Is the CCSD density matrix that of any state? H₂PBH⁻ with B–P at 3.6 Å, (8e, 8o)

The model geometry is planar Cs, with these bond lengths in Å: B–P 1.81; B–H1 1.23; P–H2 1.42; P–H3 1.47. Angles: H2–P–B 121°, H3–P–B 142°, H1–B–P 107°. Dihedral: H2–P–B–H1 180°. From there B–P is set to 3.6 Å, the pieces moving rigidly. H is the Coulomb Hamiltonian of 8 electrons in the 8 natural orbitals of a ¹A′ CASSCF/cc-pVDZ solution, with 8 inner orbitals (6 a′, 2 a″) kept full. This finite model is defined by its integrals in double precision, and its lower bounds say nothing about the continuum.

Orbitals (Cs labels; main atomic weights):
1 (a′): on P; P 3s 78%
2 (a′): σ(P–H2); P 3p 56%, H2 1s 34%
3 (a′): σ(P–H3); P 3p 43%, H3 1s 42%
4 (a′): on B; B 2s 72%, B 2p 27%
5 (a″): B 2pπ
6 (a′): B 2p
7 (a′): σ*(P–H3); P 3p 56%, H3 1s 34%
8 (a′): σ*(P–H2); H2 1s 37%, P 3p 36%

The determinant Φ with occupations |22220000⟩ lies at −366.9851 hartree. E is H's lowest singlet eigenvalue, in millihartree (mEh) from there, and −E will be called the correlation energy. Which positivity conditions do the CCSD moments break, and does that take the CCSD energy below E?

Energy bounds are rounded outwards (lower ones down, upper ones up), and the Hartree–Fock, MP2, CCSD and CCSD(T) energies towards E. The bounds' gaps, and the percentages that follow, come from the printed numbers.

⟨H⟩ is linear in the one- and two-electron density matrices (the moments), so its minimum under conditions that every state obeys is a lower bound, here certified in interval arithmetic. The minimizing moments are called the optimum. With annihilators a, occupations n = a†a and their total N, ⟨B†B⟩ ≥ 0 for any linear combination B of monomials aa (D), a†a† (Q) or a†a (G). For aaa (T1) or a†aa (T2), the three-electron terms cancel in ⟨B†B + BB†⟩ ≥ 0. The moments are spin-invariant, and obey the sum rules ⟨X(N − 8)⟩ = ⟨XS_z⟩ = 0 for X = 1 or a†a.

Full CI (980 ¹A′ functions) gives a state Ψ with the leading weights |22220000⟩ 0.905, |22202000⟩ 0.038, |22200200⟩ 0.031, |22020020⟩ 0.0063, |21120011⟩ 0.0046, |20220002⟩ 0.0042. Ψ proves E ≤ −70.260 and is numerically exact, so a lower bound's gap to that is its own slack. MP2, CCSD (iterated from the CISD amplitudes) and CCSD(T) are floating-point values for the same H, on the restricted Hartree–Fock solution that Φ relaxes to. Its HOMO–LUMO gap is 0.46 hartree. In mEh from Φ, it lies at −0.122, MP2 at −38.290, CCSD at −70.148 and CCSD(T) at −70.227.

The CCSD moments are symmetrized matrix elements between its left (Λ) and right states. They obey the sum rules and give its energy, but since the two states differ, squares need not be positive. Like the optima, they are uncertified. In this selection, n with no arrow counts both spins, and S is an orbital's spin.
rounded mean of | Ψ | CCSD | DQG+T1+T2 | DQG
n₁ | 1.996 | 1.996 | 1.996 | 1.987
n₂ | 1.979 | 1.979 | 1.979 | 1.968
n₃ | 1.973 | 1.974 | 1.973 | 1.969
n₄ | 1.859 | 1.859 | 1.859 | 1.853
n₅ | 0.078 | 0.078 | 0.078 | 0.089
n₆ | 0.064 | 0.064 | 0.064 | 0.078
n₇ | 0.028 | 0.028 | 0.028 | 0.031
n₈ | 0.023 | 0.023 | 0.023 | 0.025
a†₅↑a†₅↓a₄↓a₄↑ | −0.190 | −0.190 | −0.190 | −0.201
a†₆↑a†₆↓a₄↓a₄↑ | −0.171 | −0.171 | −0.171 | −0.180
a†₇↑a†₇↓a₃↓a₃↑ | −0.082 | −0.082 | −0.082 | −0.086
S₇·S₈ | −0.005 | −0.005 | −0.005 | −0.002
S₂·S₃ | −0.005 | −0.005 | −0.005 | −0.004

An eigenvalue is the least value of a condition's mean square over B with coefficients of norm 1. For the CCSD moments:
condition | eigenvalue | its operator B
D | −0.00003 | 0.56 a₅↓a₅↑ − 0.37 a₇↓a₆↑ + 0.37 a₇↑a₆↓ − 0.36 a₈↓a₆↑ + 0.36 a₈↑a₆↓ + …
Q | −0.00003 | 0.48 a†₂↑a†₃↓ − 0.48 a†₂↓a†₃↑ + 0.42 a†₃↑a†₃↓ + 0.38 a†₃↑a†₄↓ − 0.38 a†₃↓a†₄↑ + …
G | −0.00006 | 0.44 a†₄↑a₆↑ + 0.44 a†₄↓a₆↓ − 0.38 a†₃↑a₇↑ − 0.38 a†₃↓a₇↓ − 0.27 a†₂↑a₈↑ + …
T1 | −0.00001 | 0.69 a₅↑a₄↓a₄↑ + 0.42 a₅↑a₄↓a₂↑ − 0.42 a₅↑a₄↑a₂↓ + 0.27 a₅↑a₄↓a₃↑ − 0.27 a₅↑a₄↑a₃↓ + …
T2 | −0.00022 | 0.54 n₄↓a₄↑ − 0.39 n₅↑a₄↑ − 0.39 n₅↓a₄↑ + 0.25 a†₄↓a₅↓a₅↑ − 0.24 n₆↓a₄↑ + …

CCSD violates G, for example on orbitals 2 [σ(P–H2)], 4 [on B] and 5 [B 2pπ]. Take B₁ = a†₅↓a₄↓, B₂ = a†₄↑a₅↑ and B₃ = a†₂↑a₅↑.
rounded mean of | Ψ | CCSD
B₁†B₁ = n₄↓(1−n₅↓) = n₄↓ − n₄↓n₅↓ | 0.929321 | 0.929436
B₂†B₂ = (1−n₄↑)n₅↑ = n₅↑ − n₄↑n₅↑ | 0.038899 | 0.038872
B₃†B₃ = (1−n₂↑)n₅↑ = n₅↑ − n₂↑n₅↑ | 0.000412 | 0.000000
B₁†B₂ = a†₄↓a₅↓a†₄↑a₅↑ = a†₄↑a†₄↓a₅↓a₅↑ | −0.190108 | −0.190062
B₁†B₃ = a†₄↓a₅↓a†₂↑a₅↑ = a†₂↑a†₄↓a₅↓a₅↑ | −0.000215 | −0.000410
B₂†B₃ = −n₅↑a†₂↑a₄↑ | 0.000024 | 0.000074
For B = 6B₁ + 29B₂ + 39B₃, the last column gives ⟨B†B⟩ = 36×0.929436 + 841×0.038872 + 1521×0.000000 − 348×0.190062 − 468×0.000410 + 2262×0.000074 = −0.015020, against 0.592351 in Ψ.

CCSD violates T2, for example on orbitals 4 [on B], 5 [B 2pπ] and 7 [σ*(P–H3)]. Take B₁ = a†₅↓a₄↓a₄↑, B₂ = n₄↑a₅↑, B₃ = n₅↓a₅↑ and B₄ = n₇↓a₅↑, with {B₁†, B₄} = 0 (braces are anticommutators).
rounded mean of | Ψ | CCSD
{B₁†, B₁} = n₄↑n₄↓(1−n₅↓) + (1−n₄↑)(1−n₄↓)n₅↓ = n₅↓ + n₄↑n₄↓ − n₄↑n₅↓ − n₄↓n₅↓ | 0.968090 | 0.968185
{B₂†, B₂} = n₄↑n₅↑ + n₄↑(1−n₅↑) | 0.929324 | 0.929437
{B₃†, B₃} = n₅↑n₅↓ + (1−n₅↑)n₅↓ | 0.038902 | 0.038872
{B₄†, B₄} = n₅↑n₇↓ + (1−n₅↑)n₇↓ | 0.014092 | 0.014004
{B₁†, B₂} = −a†₄↑a₅↑a₄↑a†₄↑a†₄↓a₅↓ = −a†₄↑a†₄↓a₅↓a₅↑ | 0.190108 | 0.190062
{B₁†, B₃} = a†₄↑a†₄↓a₅↓a†₅↓a₅↓a₅↑ = a†₄↑a†₄↓a₅↓a₅↑ | −0.190108 | −0.190062
{B₂†, B₃} = n₄↑n₅↑n₅↓ + n₄↑(1−n₅↑)n₅↓ = n₄↑n₅↓ | 0.000003 | 0.000001
{B₂†, B₄} = n₄↑n₅↑n₇↓ + n₄↑(1−n₅↑)n₇↓ = n₄↑n₇↓ | 0.013001 | 0.013908
{B₃†, B₄} = n₅↑n₅↓n₇↓ + (1−n₅↑)n₅↓n₇↓ = n₅↓n₇↓ | 0.000544 | 0.000000
For B = 9B₁ − 2B₂ + 44B₃ + 2B₄, the last column gives ⟨B†B + BB†⟩ = 81×0.968185 + 4×0.929437 + 1936×0.038872 + 4×0.014004 − 36×0.190062 − 792×0.190062 − 176×0.000001 − 8×0.013908 + 176×0.000000 = −0.029835, against 0.085010 in Ψ.

The lower bounds L are:
conditions | L | gap over −E | seconds
DQ | −870.214 | 1139% | 0.3
DQG | −77.032 | 9.6% | 0.4
DQG+T1 | −71.412 | 1.6% | 0.8
DQG+T1+T2 | −70.303 | 0.061% | 6.9
Each comes with an identity ⟨H⟩ − L = a sum of squares, which holds for any moments that obey the sum rules. Split by condition, the certificates found give, in mEh:
certificate | moments | D | Q | G | T1 | T2 | rounding | ⟨H⟩ − L
DQ | Ψ | 308.746 | 491.207 | – | – | – | 0.001 | 799.954
DQ | CCSD | 308.715 | 491.351 | – | – | – | 0.000 | 800.066
DQG | Ψ | 0.804 | 1.952 | 4.014 | – | – | 0.002 | 6.772
DQG | CCSD | 0.805 | 1.988 | 4.091 | – | – | 0.000 | 6.884
DQG+T1 | Ψ | 0.041 | 0.183 | 0.399 | 0.528 | – | 0.001 | 1.152
DQG+T1 | CCSD | 0.055 | 0.203 | 0.438 | 0.568 | – | 0.000 | 1.264
DQG+T1+T2 | Ψ | 0.002 | 0.002 | 0.002 | 0.000 | 0.035 | 0.002 | 0.043
DQG+T1+T2 | CCSD | 0.004 | 0.006 | 0.005 | 0.001 | 0.139 | 0.000 | 0.155

CCSD is at least 0.112 mEh above E (about 0.16% of −E), although no state has its moments. CCSD(T) is at least 0.033 mEh above E (about 0.047% of −E). MP2 is at least 31.970 mEh above E (about 46% of −E).